Is Seidl's plan optimal for three electrons with a softened Coulomb repulsion?

On a continuous line, the unit cells from x = 0 to 8 have constant densities ρ = A 0.1, B 0.2, C 0.5, D 0.7, E 0.7, F 0.5, G 0.2, H 0.1. Pairs at distance d repel with w = 1/√(d² + 2.25). V is the least mean repulsion of any plan, a joint distribution of the 3 positions with density ρ.

Bounds on V are rounded outwards (lower ones down, upper ones up), and percentages come from the printed numbers. Numbers after “at least” are rounded down, and those after “within” up, as is the constant κ.

With ∫xρ = 12 and ∫x²ρ = 55.80, the mean d² of a pair is at most (55.80 − 144/3) = 7.80, which would need a fixed centre of mass. As w is falling and convex in d², V ≥ 0.946.

The running totals of ρ are 0.1, 0.3, 0.8, 1.5, 2.2, 2.7, 2.9, 3. Seidl's plan puts particles where they reach t, t + 1 and t + 2, for t uniform in (0, 1), moving linearly through
t | positions | repulsion, at the unrounded positions
0 | 0, 3.29, 4.71 | 0.962
0.1 | 1, 3.43, 4.86 | 1.075
0.2 | 1.5, 3.57, 5 | 1.136
0.3 | 2, 3.71, 5.2 | 1.196
0.5 | 2.4, 4, 5.6 | 1.195
0.7 | 2.8, 4.29, 6 | 1.196
0.8 | 3, 4.43, 6.5 | 1.136
0.9 | 3.14, 4.57, 7 | 1.075
1 | 3.29, 4.71, 8 | 0.962
Integrating over t gives V ≤ 1.134947. The plan would be optimal if w were convex in d, but w is concave below d ≈ 1.06. The tangent at d = 1.91 stays under w down to 0, and using it on that stretch makes w convex and gives V ≥ 1.128583. The two differ because neighbours come within 1.43.

A plan on cell centres becomes a continuous one, with the same distances, when all particles slide together across their cells. This one gives V ≤ 1.175:
probability | cells | d | repulsion, rounded
0.1 | ADE | 3, 4, 1 | 0.298 + 0.234 + 0.555 = 1.087
0.2 | BDF | 2, 4, 2 | 0.400 + 0.234 + 0.400 = 1.034
0.1 | CDF | 1, 3, 2 | 0.555 + 0.298 + 0.400 = 1.253
0.1 | CEE | 2, 2, 0 | 0.400 + 0.400 + 0.667 = 1.467
0.1 | CEF | 2, 3, 1 | 0.400 + 0.298 + 0.555 = 1.253
0.2 | CEG | 2, 4, 2 | 0.400 + 0.234 + 0.400 = 1.034
0.1 | DDF | 0, 2, 2 | 0.667 + 0.400 + 0.400 = 1.467
0.1 | DEH | 1, 4, 3 | 0.555 + 0.234 + 0.298 = 1.087

For a lower bound, take any plan and round each coordinate up or down at random, independently and without bias, to a mesh of spacing h. That adds a variance of h²/6 on average, so if w″ ≤ κ the repulsion rises by at most κh²/6 for each pair, or κh²/2 in all. Here w″ peaks at d² = 3.375, and κ = 0.06 suffices. Whatever the plan, each cell's weight goes equally to its ends, giving node occupations m. So for any potential u on the nodes, the rounded plan costs at least the mesh bound, Σmu + min(repulsion − Σu), minimized over all their configurations. For h = 1, with an optimal u rounded:
x = 0, 1, 2, 3, 4, 5, 6, 7, 8: m = 0.05, 0.15, 0.35, 0.6, 0.7, 0.6, 0.35, 0.15, 0.05; u = 0, 0.144, 0.31, 0.529, 0.582, 0.529, 0.31, 0.144, 0
Rounded down, Σmu is 1.3024 and the minimum is −0.1683, with particles at 0, 3 and 5.

Finer meshes, with upper bounds from sliding plans across cells of side h (the best of which stands for V in gap/V), give
h | nodes | mesh bound | κh²/2, rounded up | V ≥ | V ≤ | gap/V | time
1 | 9 | 1.134 | 0.030 | 1.104 | 1.175 | 6.3% | 0.01 s
1/2 | 17 | 1.1326 | 0.0075 | 1.1251 | 1.1449 | 1.7% | 0.01 s
1/4 | 33 | 1.1351 | 0.0019 | 1.1332 | 1.1369 | 0.33% | 0.02 s
1/8 | 65 | 1.13495 | 0.00047 | 1.13448 | 1.13555 | 0.094% | 0.05 s
1/16 | 129 | 1.13491 | 0.00012 | 1.13479 | 1.13510 | 0.027% | 0.2 s
1/32 | 257 | 1.134951 | 0.000030 | 1.134921 | 1.134978 | 0.0050% | 2 s

The best of these bounds are 1.134921 ≤ V ≤ 1.134947, so Seidl's plan is within 0.0023%, but not proved optimal. Changing the range in w = 1/√(d² + s), and taking the better of the mesh h = 1/16 and the bounds from Seidl's plan:
s | V ≥ | V ≤ | Seidl's plan | which is
0.25 | 1.4137 | 1.4138 | 1.4138 | optimal, as the tangent at d = 0.64 leaves w unchanged at all its distances
1 | 1.2828 | 1.2829 | 1.2829 | optimal, as the tangent at d = 1.28 leaves w unchanged at all its distances
6.25 | 0.88030 | 0.88040 | 0.88528 | too high by at least 0.55%
20.25 | 0.58149 | 0.58152 | 0.58743 | too high by at least 1.0%